Barta's rule for hard-core bosons on a trigonal bipyramid

The bonds ⟨ij⟩ are 1–2, 1–3, 1–4, 1–5, 2–3, 2–4, 2–5, 3–4, 3–5. N bosons, at most one to a site, have H = Σ [V nᵢnⱼ + t(bᵢ†bⱼ + bⱼ†bᵢ)]. Does Barta's rule, that E₀ ≥ min Hψ/ψ for positive ψ, apply to the lowest level E₀ of the sector named? Enclose that level.
  (a) N = 2; t = 1; V = −2; even under the site swap (1 2)(4 5) and even under the site swap (1 2)
  (b) N = 2; t = 2; V = 1; even under the site swap (1 2)(4 5) and even under the site swap (1 2)
  (c) N = 2; t = 1; V = 2 on 1–2, 1–3, 2–3 and −2 elsewhere; even under the site swap (1 2)(4 5) and even under the site swap (1 2)

Bounds are rounded outwards (lower ones down, upper ones up). Percentages come from the rounded numbers as printed.

(a) The amplitudes (with their weights) are ψ₁ on 11000 (1), ψ₂ on 10100 (2), ψ₃ on 10010 (4), ψ₄ on 00110 (2), ψ₅ on 00011 (1). The weight w counts the configurations that share an amplitude, up to a sign. H is symmetric for the squared norm Σ wψ², and ⟨H⟩ = Σ wψ(Hψ)/Σ wψ². Now
  (Hψ)₁ = −2ψ₁ + 2ψ₂ + 4ψ₃
  (Hψ)₂ = ψ₁ − ψ₂ + 2ψ₃ + 2ψ₄
  (Hψ)₃ = ψ₁ + ψ₂ − ψ₃ + ψ₄ + ψ₅
  (Hψ)₄ = 2ψ₂ + 2ψ₃ − 2ψ₄ + ψ₅
  (Hψ)₅ = 4ψ₃ + 2ψ₄
The rule needs every off-diagonal element of H to be negative or zero. Around ψ₂ → ψ₁ → ψ₃ → ψ₂ the elements are 1, 4, 1. An odd number are positive, and changing the signs of amplitudes keeps the elements' product. So they cannot all be made negative, and the rule does not apply.

For an upper bound, ψ = (6, −3, −2, 4, 0) has Hψ = (−26, 13, 9, −18, 0) and ⟨H⟩ = (−156 − 78 − 72 − 144)/(36 + 18 + 16 + 32) = −75/17 ≤ −4.4117. Yet (2, 2, 2, 2, 3) goes to (8, 8, 7, 7, 12), from which the rule would give the false E₀ ≥ 7/2.

Making every off-diagonal element negative can only lower E₀, as replacing ψ by |ψ| shows, and then the rule holds. That matrix maps (9, 7, 6, 8, 7) to (−56, −44, −37, −49, −40), so E₀ ≥ −44/7 ≥ −6.2858. Completing squares keeps the signs:
  ⟨ψ|H + 9/2|ψ⟩ = (1/10)(5ψ₁ + 4ψ₂ + 8ψ₃)² + (1/18)(8ψ₃ + 4ψ₄ + 9ψ₅)² + (1/135)(27ψ₂ + 4ψ₃ + 20ψ₄)² + (1/837)(44ψ₃ + 31ψ₄)² + (50/31)ψ₃² ≥ 0,
so E₀ ≥ −9/2.

Hence −4.5 ≤ E₀ ≤ −4.4117, a gap of 3.7% of the trial energy's depth below the best unsymmetrized configuration (at −2). Numerically (uncertified) E₀ ≈ −4.4142, so the lower bound has 97% of the slack.

(b) Now
  (Hψ)₁ = ψ₁ + 4ψ₂ + 8ψ₃
  (Hψ)₂ = 2ψ₁ + 3ψ₂ + 4ψ₃ + 4ψ₄
  (Hψ)₃ = 2ψ₁ + 2ψ₂ + 3ψ₃ + 2ψ₄ + 2ψ₅
  (Hψ)₄ = 4ψ₂ + 4ψ₃ + ψ₄ + 2ψ₅
  (Hψ)₅ = 8ψ₃ + 4ψ₄
Around ψ₂ → ψ₁ → ψ₃ → ψ₂ the elements are 2, 8, 2, so again the rule does not apply.

For an upper bound, ψ = (1, 1, −1, −1, 3) has Hψ = (−3, −3, 5, 5, −12) and ⟨H⟩ = (−3 − 6 − 20 − 10 − 36)/(1 + 2 + 4 + 2 + 9) = −25/6 ≤ −4.1666. Yet (1, 1, 1, 1, 1) goes to (13, 13, 11, 11, 12), from which the rule would give the false E₀ ≥ 11.

With its off-diagonal elements made negative, H maps (9, 7, 6, 8, 10) to (−67, −53, −50, −64, −80), so E₀ ≥ −25/3 ≥ −8.3334. Better,
  ⟨ψ|H + 13/3|ψ⟩ = (1/3)(4ψ₁ + 3ψ₂ + 6ψ₃)² + (1/39)(24ψ₃ + 12ψ₄ + 13ψ₅)² + (4/663)(39ψ₂ + 3ψ₃ + 34ψ₄)² + (1/1632)(33ψ₂ + 64ψ₃)² + (175/96)ψ₂² ≥ 0,
so E₀ ≥ −13/3.

Hence −4.3334 ≤ E₀ ≤ −4.1666, a gap of 4.0% of the trial energy's depth below the best unsymmetrized configuration (at 0). Numerically E₀ ≈ −4.1973, so the lower bound has 82% of the slack.

(c) Now
  (Hψ)₁ = 2ψ₁ + 2ψ₂ + 4ψ₃
  (Hψ)₂ = ψ₁ + 3ψ₂ + 2ψ₃ + 2ψ₄
  (Hψ)₃ = ψ₁ + ψ₂ − ψ₃ + ψ₄ + ψ₅
  (Hψ)₄ = 2ψ₂ + 2ψ₃ − 2ψ₄ + ψ₅
  (Hψ)₅ = 4ψ₃ + 2ψ₄
Around ψ₂ → ψ₁ → ψ₃ → ψ₂ the elements are 1, 4, 1, so again the rule does not apply.

For an upper bound, ψ = (2, −1, −2, 4, 0) has Hψ = (−6, 3, 7, −14, 0) and ⟨H⟩ = (−12 − 6 − 56 − 112)/(4 + 2 + 16 + 32) = −31/9 ≤ −3.4444. Yet (3, 3, 1, 1, 1) goes to (16, 16, 7, 7, 6), from which the rule would give the false E₀ ≥ 16/3.

With its off-diagonal elements made negative, H maps (6, 5, 7, 10, 9) to (−26, −25, −37, −53, −48), so E₀ ≥ −16/3 ≥ −5.3334. Better,
  ⟨ψ|H + 7/2|ψ⟩ = (1/14)(8ψ₃ + 4ψ₄ + 7ψ₅)² + (1/22)(11ψ₁ + 4ψ₂ + 8ψ₃)² + (1/91)(28ψ₂ + 12ψ₃ + 13ψ₄)² + (2/9581)(−82ψ₂ + 67ψ₃)² + (151/67)ψ₂² ≥ 0,
so E₀ ≥ −7/2.

Hence −3.5 ≤ E₀ ≤ −3.4444, a gap of 3.8% of the trial energy's depth below the best unsymmetrized configuration (at −2). Numerically E₀ ≈ −3.4495, so the lower bound has 91% of the slack.